CO¹³⁺ at a bond length of 0.1: a lower bound from the local energy, built term by term

An electron moves around two fixed nuclei on the z axis: A, of charge 8, at z = −0.05, and B, of charge 6, at z = 0.05. Its distances are a from A and b from B. E is the ground-state energy. In atomic units, without the constant Coulomb energy between A and B,
  H = −∇²/2 + V, with V = −8/a − 6/b.
A large variational calculation gives E ≈ −79.3378 (computed), and the continuum starts at 0. The task is to prove a lower bound without a basis set.

Use the prolate spheroidal coordinates λ = 10(a + b) and μ = 10(a − b), and let p = λ² − μ², so that λ ≥ 1, −1 ≤ μ ≤ 1 and V = 40μ/p − 280λ/p. The lowest state is unique and has no nodes, so it is a function of λ and μ. With Δ = ∇²,
  |∇λ|² = 400(λ² − 1)/p, |∇μ|² = 400(1 − μ²)/p, ∇λ·∇μ = 0, Δλ = 800λ/p, Δμ = −800μ/p.

The local energy of φ = exp(−S) is
  W = Hφ/φ = V + ΔS/2 − |∇S|²/2.
For any state ψ of this form, integration by parts gives ⟨ψ|H − W|ψ⟩ = ∫|∇ψ − ψ∇φ/φ|²/2 ≥ 0, so E ≥ inf W (Barta's inequality). Here S must be finite inside the region. It may have cusps, but no kink across a surface, which would add a delta function to W. W is concave in the coefficients of S, so optimizing them is a convex problem with one constraint for each configuration, and only a few constraints are active. Adding a multiple of f to S changes W at the rate Δf/2 − ∇S·∇f. It can raise the best bound by at most its coefficient times the sum of these rates, weighted by the active constraints' Lagrange multipliers. Limits are for ε → 0⁺. Where W diverges, the constraint is that its leading coefficient is not negative, and the rates are those of that coefficient. The rates use the printed coefficients. Multipliers and optimized values are only computed. The multipliers add up to 1, apart from those where W diverges, and negligible ones are left out. “Proved” means that W ≥ the bound, with its denominators cleared, was verified rigorously for all configurations by Bernstein subdivision. Proved bounds are rounded down, and the gaps and their percentages come from the bounds and E as printed.

Start with S = αλ + βμ, for which
  W = −200α²(λ² − 1)/p − 200β²(1 − μ²)/p + 40(10α − 7)λ/p + 40(1 − 10β)μ/p.
With β = 0.1 and α = 0.7, E ≥ −98 is proved, which leaves a gap of 19 to the computed E.
At the optimum, the active constraints are:
  (1) λ = 6, μ = 1 (on the axis, 0.25 from B): W = −200α² + 480α/7 − 80β/7 − 328/7, multiplier 1
  (2) λ = 1, μ = ε − 1 (at A): εW → 200α + 200β − 160, multiplier 0.56
  (3) λ = 1 + ε, μ = 1 (at B): εW → 200α − 200β − 120, multiplier 0.5
Constraint (1) lies on μ = 1, where
  W = −200α² + 40(1 − 10β)/(λ² − 1) + 40(10α − 7)λ/(λ² − 1).

Each new term comes from a scan of simple ones, with constants sized from the variational wave function. Every candidate in turn is added, with all the coefficients roughly optimized, and one is picked by how much of the gap it closes, with a penalty for a long Δf. The other candidates shown are sampled afterwards, favouring those that gain, but leaving out any that beat it or nearly tie. Pairs of the candidates shown are tried too, though some may be skipped. A pair is kept only if it looks clearly better than those tried that include the term picked and have no tiny coefficient. The search also tries dropping a term that it added earlier, or changing any constant in it. These tries are reported only when they are adopted.

Round 1. About 25 candidates are tried for a term γf, including these:
  f = μ²/(1 + μ²), Δf = (800(1 − 3μ²)/(1 + μ²) + 800(7μ⁴ − 5μ²)/(1 + μ²)² + 3200(μ⁴ − μ⁶)/(1 + μ²)³)/p.
  f = λ/(3 + λ), Δf = (800λ/(3 + λ) + 800(1 − 2λ²)/(3 + λ)² + 800(λ³ − λ)/(3 + λ)³)/p.
  f = μ⁴, Δf = 1600(3μ² − 5μ⁴)/p.
  f = μ³, Δf = 2400(μ − 2μ³)/p.
  f = ln(4 − μ), Δf = (800μ/(4 − μ) − 400(1 − μ²)/(4 − μ)²)/p.
  f = μ/(10 + λ), Δf = (−800μ/(10 + λ) − 800λμ/(10 + λ)² + 800μ(λ² − 1)/(10 + λ)³)/p.
With all the coefficients optimized again:
  f | rates at (1), (2), (3) | weighted sum | best γ | bound
  μ²/(1 + μ²) | −5.7, −100, −100 | −110 | −0.14 | −88.3
  λ/(3 + λ) | −9.5, 38, 38 | 31 | no gain (meaning under about 1% of what is left to gain)
  μ⁴ | −46, −800, −800 | −890 | −0.034 | −86.8
  μ³ | −34.3, 600, −600 | 1.7 | no gain
  ln(4 − μ) | 3.8, −40, 67 | 15 | 2.3 | −82.4
  μ/(10 + λ) | 0.21, 20, −20 | 1.4 | no gain
Keep ln(4 − μ), so that S = αλ + βμ + γ ln(4 − μ).
With γ = 2.3, β = 0.681 and α = 0.61, E ≥ −82.5 is proved, which leaves a gap of 3.2.
At the optimum, the active constraints are:
  (1) λ = 2.12, μ = 0.39 (0.087 from B): multiplier 0.74
  (2) λ = 2.13, μ = −1 (on the axis, 0.057 from A): multiplier 0.26
Constraint (2) lies on μ = −1, where
  W = −200α² + 40(10β − 2γ − 1)/(λ² − 1) + 40(10α − 7)λ/(λ² − 1).

Round 2. About 20 candidates are tried for a term δf, including these:
  f = 1/(4 + μ), Δf = (800μ/(4 + μ)² + 800(1 − μ²)/(4 + μ)³)/p.
  f = μ⁴/λ², Δf = 2400(2μ²/λ² − μ⁴/λ⁴ − 3μ⁴/λ²)/p.
  f = μ³.
  f = ln(30 + λ²), Δf = (800(3λ² − 1)/(30 + λ²) + 1600(λ² − λ⁴)/(30 + λ²)²)/p.
  f = λ/(3 + λ).
With all the coefficients optimized again:
  f | rates at (1), (2) | weighted sum | best δ | bound
  1/(4 + μ) | 3.0, −13 | −1.2 | −1.2 | −81.6
  μ⁴/λ² | 15, −41 | 0.44 | no gain
  μ³ | 73, 340 | 140 | 0.0082 | −81.6
  ln(30 + λ²) | 6.8, 8.2 | 7.2 | 0.24 | −80.8
  λ/(3 + λ) | −7.3, −9.2 | −7.8 | −0.24 | −80.6
Keep λ/(3 + λ), so that S = αλ + βμ + γ ln(4 − μ) + δλ/(3 + λ).
With δ = −0.24, γ = 2.3, β = 0.678 and α = 0.629, E ≥ −80.68 is proved, which leaves a gap of 1.3.
At the optimum, the active constraints are:
  (1) λ = 1.64, μ = 0.39 (0.063 from B): multiplier 0.46
  (2) λ = 5.2, μ = 0.4 (0.24 from B): multiplier 0.4
  (3) λ = 1.66, μ = −1 (on the axis, 0.033 from A): multiplier 0.14

Round 3. Try other constants in the term ln(4 − μ), written as ln(1 + k − μ):
  k = 0.5: −84.47
  k = 1: −82.64
  k = 10: −79.58
Keep k = 10, so that S = αλ + βμ + γ ln(11 − μ) + δλ/(3 + λ).
With δ = −0.257, γ = 16, β = 1.5596 and α = 0.6244, E ≥ −79.6 is proved, which leaves a gap of 0.26.
At the optimum, the active constraints are:
  (1) λ = 1.65, μ = 0.37 (0.064 from B): multiplier 0.43
  (2) λ = 5.2, μ = 0.4 (0.24 from B): multiplier 0.4
  (3) λ = 1.66, μ = −0.91 (0.038 from A): multiplier 0.17

Round 4. About 19 candidates are tried for a term ηf, including these:
  f = μ²/λ, Δf = 800(1/λ − μ²/λ³ − 3μ²/λ)/p.
  f = μ⁶, Δf = 2400(5μ⁴ − 7μ⁶)/p.
  f = ln(1.3 − μ), Δf = (800μ/(1.3 − μ) − 400(1 − μ²)/(1.3 − μ)²)/p.
  f = ln(2 − μ), Δf = (800μ/(2 − μ) − 400(1 − μ²)/(2 − μ)²)/p.
  f = μ³.
  f = μ⁴.
  f = μ²/(0.3 + μ²), Δf = (800(1 − 3μ²)/(0.3 + μ²) + 800(7μ⁴ − 5μ²)/(0.3 + μ²)² + 3200(μ⁴ − μ⁶)/(0.3 + μ²)³)/p.
With all the coefficients optimized again:
  f | rates at (1), (2), (3) | weighted sum | best η | bound
  μ²/λ | 55, 2.8, −150 | −0.73 | no gain
  μ⁶ | 35, 4.4, −310 | −36 | no gain
  ln(1.3 − μ) | −7.8, −0.41, −86 | −18 | −0.0059 | −79.484
  ln(2 − μ) | 14, 1.7, −64 | −4.2 | −0.041 | −79.447
  μ³ | 120, 12, 350 | 120 | 0.0013 | −79.512
  μ⁴ | 97, 10, −370 | −17 | no gain
  μ²/(0.3 + μ²) | −130, −14, −94 | −77 | −0.00034 | −79.566
Keep ln(2 − μ), so that S = αλ + βμ + γ ln(11 − μ) + δλ/(3 + λ) + η ln(2 − μ).
With η = −0.04, δ = −0.26, γ = 16.96, β = 1.6287 and α = 0.6238, E ≥ −79.451 is proved, which leaves a gap of 0.11.
At the optimum, the active constraints are:
  (1) λ = 5.2, μ = 0.5 (0.24 from B): multiplier 0.3991
  (2) λ = 1.65, μ = −0.63 (0.051 from A): multiplier 0.32
  (3) λ = 1.65, μ = 0.45 (0.060 from B): multiplier 0.25
  (4) λ = 1.65, μ = 1 (on the axis, 0.033 from B): multiplier 0.03
  (5) λ = 5, μ = −0.6 (0.22 from A): multiplier 0.0009

Round 5. About 17 candidates are tried for a term ζf, including these:
  f = μ³.
  f = ln(3 + λ²), Δf = (800(3λ² − 1)/(3 + λ²) + 1600(λ² − λ⁴)/(3 + λ²)²)/p.
  f = λ/(1 + λ), Δf = 800/((1 + λ)²(λ² − μ²)).
  f = 1/(2 + μ), Δf = (800μ/(2 + μ)² + 800(1 − μ²)/(2 + μ)³)/p.
With all the coefficients optimized again:
  f | rates at (1), (2), (3), (4), (5) | weighted sum | best ζ | bound
  μ³ | 11, −90, 120, −700, −10 | −15 | −0.00036 | −79.444
  ln(3 + λ²) | −66, 66, 61, 89, −67 | 13 | 0.0067 | −79.399
  λ/(1 + λ) | −5.8, −0.30, −0.28, −0.41, −6.2 | −2.5 | −0.034 | −79.392
  1/(2 + μ) | 2.0, −7.1, 21, 26, −0.22 | 4.6 | 0.0036 | −79.434
Keep λ/(1 + λ), so that S = αλ + βμ + γ ln(11 − μ) + δλ/(3 + λ) + η ln(2 − μ) + ζλ/(1 + λ).
With ζ = −0.034, η = −0.04, δ = −0.214, γ = 16.95, β = 1.6278 and α = 0.62163, E ≥ −79.393 is proved, which leaves a gap of 0.055.
At the optimum, the active constraints are:
  (1) λ = 3.3, μ = 0.46 (0.14 from B): multiplier 0.51593
  (2) λ = 1.37, μ = −0.62 (0.038 from A): multiplier 0.21
  (3) λ = 3.3, μ = 1 (on the axis, 0.12 from B): multiplier 0.16
  (4) λ = 1.37, μ = 0.46 (0.046 from B): multiplier 0.11
  (5) λ = 3, μ = −0.6 (0.12 from A): multiplier 0.004
  (6) λ = 1.3, μ = 1 (on the axis, 0.015 from B): multiplier 0.00007

Round 6. About 14 candidates are tried for a term κf, including these:
  f = μ/(1 + λ), Δf = (−800μ/(1 + λ) − 800λμ/(1 + λ)² + 800μ(λ² − 1)/(1 + λ)³)/p.
  f = μ⁴/λ².
  f = μ⁶.
  f = 1/(2 + μ).
With all the coefficients optimized again:
  f | rates at (1), (2), (3), (4), (5), (6) | weighted sum | best κ | bound
  μ/(1 + λ) | 0.31, 72, 1.5, −60, −1.0, −320 | 8.9 | no gain
  μ⁴/λ² | 3.4, 140, 1.3, 100, 7.5, −1400 | 42 | 0.000079 | −79.390
  μ⁶ | 18, 290, −240, 110, 47, −3500 | 44 | 0.00019 | −79.385
  1/(2 + μ) | 5.1, −8.5, 4.5, 32, −0.62, 64 | 5.1 | 0.0036 | −79.378
Keep 1/(2 + μ), so that S = αλ + βμ + γ ln(11 − μ) + δλ/(3 + λ) + η ln(2 − μ) + ζλ/(1 + λ) + κ/(2 + μ).
With κ = 0.0036, ζ = −0.034, η = −0.0462, δ = −0.214, γ = 17.32, β = 1.65884 and α = 0.62154, E ≥ −79.38 is proved, which leaves a gap of 0.042.

So far, S = 0.62154λ + 1.65884μ + 17.32 ln(11 − μ) − 0.214λ/(3 + λ) − 0.0462 ln(2 − μ) − 0.034λ/(1 + λ) + 0.0036/(2 + μ)
gives E ≥ −79.38. The gap is 0.23% of the first one, and 0.053% of the binding energy. Optimized, all the terms give −79.378, and leaving out one that was added earlier would give:
  without ln(11 − μ): −80.71
  without λ/(3 + λ): −79.77
  without ln(2 − μ): −79.506
  without λ/(1 + λ): −79.434

The search went further. Those steps are left out, as each gained little or was not proved, but they did lead to a better bound. The best one proved is E ≥ −79.375, which leaves a gap of 0.037, and comes from
  S = 0.62151λ + 1.72621μ + 18.136 ln(11 − μ) − 0.214λ/(3 + λ) − 0.065 ln(2 − μ) − 0.034λ/(1 + λ) + 0.012/(2 + μ) − 0.0006μ⁶.